Classical spins with off-diagonal and single-ion terms on the triangular lattice, with J₁, Γ₁, J₂ and A

The infinite triangular lattice consists of the integer points (x, y), with metric R² = x² + xy + y². Each site has a classical unit vector S in three dimensions, and each pair of class 1 has the energy J₁ S·S′ − Γ₁ n_αn_β(S_αS′_β + S_βS′_α) and each pair of class 2 has the energy J₂ S·S′. For the separation (x, y) from S to S′, n is the shortest integer vector along (x + y, −x, −y), and α, β are the axes on which n is not zero. Each site adds A(S_x + S_y + S_z)².

class | R² | example | pairs per site
1 | 1 | (0,0) to (1,0) | 3
2 | 3 | (0,0) to (1,1) | 3

Bound the ground-state energy per site, E₀, for (J₁, Γ₁, J₂, A) = (3, −4, −3, −1), (−2, 5, 1, 1), (−3, −1, 1, 2) and (5, −3, 1, 3).

Decimal bounds are rounded outwards (lower ones down, upper ones up). Gaps come from the printed bounds.

The Luttinger–Tisza method relaxes |S| = 1 on every site to ⟨|S|²⟩ = 1 on average. The energy is then a quadratic form in Fourier modes, so E₀ ≥ min λ(k), where λ is the lowest eigenvalue of Λ = ½ Σ M e^(ik·r), summed over the separations r, with M the matrix of a bond S·MS′ (and twice the single-ion matrix at r = 0). Here k·r = ux + vy. The nonzero upper entries are
Λ(x,x) = Λ(y,y) = Λ(z,z) = J₁(cos u + cos(u−v) + cos v) + J₂(cos(2u−v) + cos(u+v) + cos(u−2v)) + A
Λ(x,y) = Γ₁ cos u + A
Λ(x,z) = Γ₁ cos v + A
Λ(y,z) = Γ₁ cos(u−v) + A

Symmetric points of the zone, with some exact eigenvalues, are:
k₁ = (0°, 0°): 3J₁ − Γ₁ + 3J₂ (×2), 3J₁ + 2Γ₁ + 3J₂ + 3A
k₂ = (180°, 0°): −J₁ − Γ₁ − J₂, and two more
k₃ = (−120°, 120°): (Γ₁ + 6J₂ − 3J₁)/2 (×2), (6J₂ + 6A − 3J₁ − 2Γ₁)/2

For (3, −4, −3, −1), the largest singular value of M is 7 in class 1 and 3 in class 2, and the single-ion term is at least −3, so term by term E₀ ≥ −3·7 − 3·3 − 3 = −33.
In floating point, λ = −11, −8.4244, −31/2 at the symmetric points. The least found is −15.9857, at k = (232.1°, 104.1°). A grid of N steps along each reciprocal period misses at most B(2π/N)²/8, where B sums bounds on Λ's second derivatives in those phases. With B = 64, the grids N = 8, 64, 8192 (refined only where needed, in interval arithmetic) have the least λ = −15.6190, −15.9702, −15.9857, and so prove E₀ ≥ −20.6, −16.048, −15.9858, in 0.1 s. The eigenvector there is linearly polarized.
Coplanar spins with periods (1,1), (−1,2), pointing along [1,0,−1] at (0,0); [−1,1,0] at (1,0); [0,−1,1] at (0,1), have energies per site, coupling by coupling, of (−9/2, −2, −9, 0) and E = −31/2. So −15.9858 ≤ E₀ ≤ −31/2. Relative to the size of the upper bound, the gaps were 113% (terms) and 3.1% (Luttinger–Tisza).

For (−2, 5, 1, 1), the largest singular value of M is 7 in class 1 and 1 in class 2, and the single-ion term is at least 0, so term by term E₀ ≥ −3·7 − 3·1 = −24.
Here λ = −8, −4, 4 at the symmetric points. The least found is −17/2, at k = (60°, 0°). With B = 40, the grids N = 8, 64, 8192 have the least λ = −8.4142, −8.4984, −17/2, and so prove E₀ ≥ −11.5, −8.547, −8.5001, in 0.2 s. The eigenvector there is linearly polarized.
Noncoplanar spins, optimized in the 36-site cell with periods (3,3), (6,−6) (directions not listed), have energies (−3.61419, −4.95899, 0.49245, 0.00347) and E ≤ −8.0772. So −8.5001 ≤ E₀ ≤ −8.0772. The gaps were 197% (terms) and 5.2% (Luttinger–Tisza).

For (−3, −1, 1, 2), the largest singular value of M is 4 in class 1 and 1 in class 2, and the single-ion term is at least 0, so term by term E₀ ≥ −3·4 − 3·1 = −15.
Here λ = −5, 0.2280, 7 at the symmetric points. The least found is −5.2287, at k = (48.8°, 0°). With B = 28, the grids N = 8, 64, 8192 have the least λ = −5.2240, −5.2276, −5.2287, and so prove E₀ ≥ −7.4, −5.262, −5.2288, in 0.1 s. The eigenvector there is linearly polarized.
Noncoplanar spins, optimized in the 21-site cell with periods (1,0), (−10,21) (directions not listed), have energies (−7.93885, 0.86612, 2.00805, 0.00193) and E ≤ −5.0627. So −5.2288 ≤ E₀ ≤ −5.0627. The gaps were 196% (terms) and 3.3% (Luttinger–Tisza).

For (5, −3, 1, 3), the largest singular value of M is 8 in class 1 and 1 in class 2, and the single-ion term is at least 0, so term by term E₀ ≥ −3·8 − 3·1 = −27.
Here λ = 21, −11.4853, −6 at the symmetric points. The least found is −11.4853, at k₂. With B = 44, the grids N = 8, 64, 8192 each have the least λ = −11.48528, and so prove E₀ ≥ −14.9, −11.539, −11.4853.
Collinear spins with periods (1,0), (−1,2), pointing along [−500,−500,707] at (0,0); [500,500,−707] at (0,1), have energies (−5, −5.74287, −1, 0.25759) and E ≤ −11.4852. So −11.4853 ≤ E₀ ≤ −11.4852. The gaps were 135% (terms) and 0.00087% (Luttinger–Tisza, all from the grid and rounding).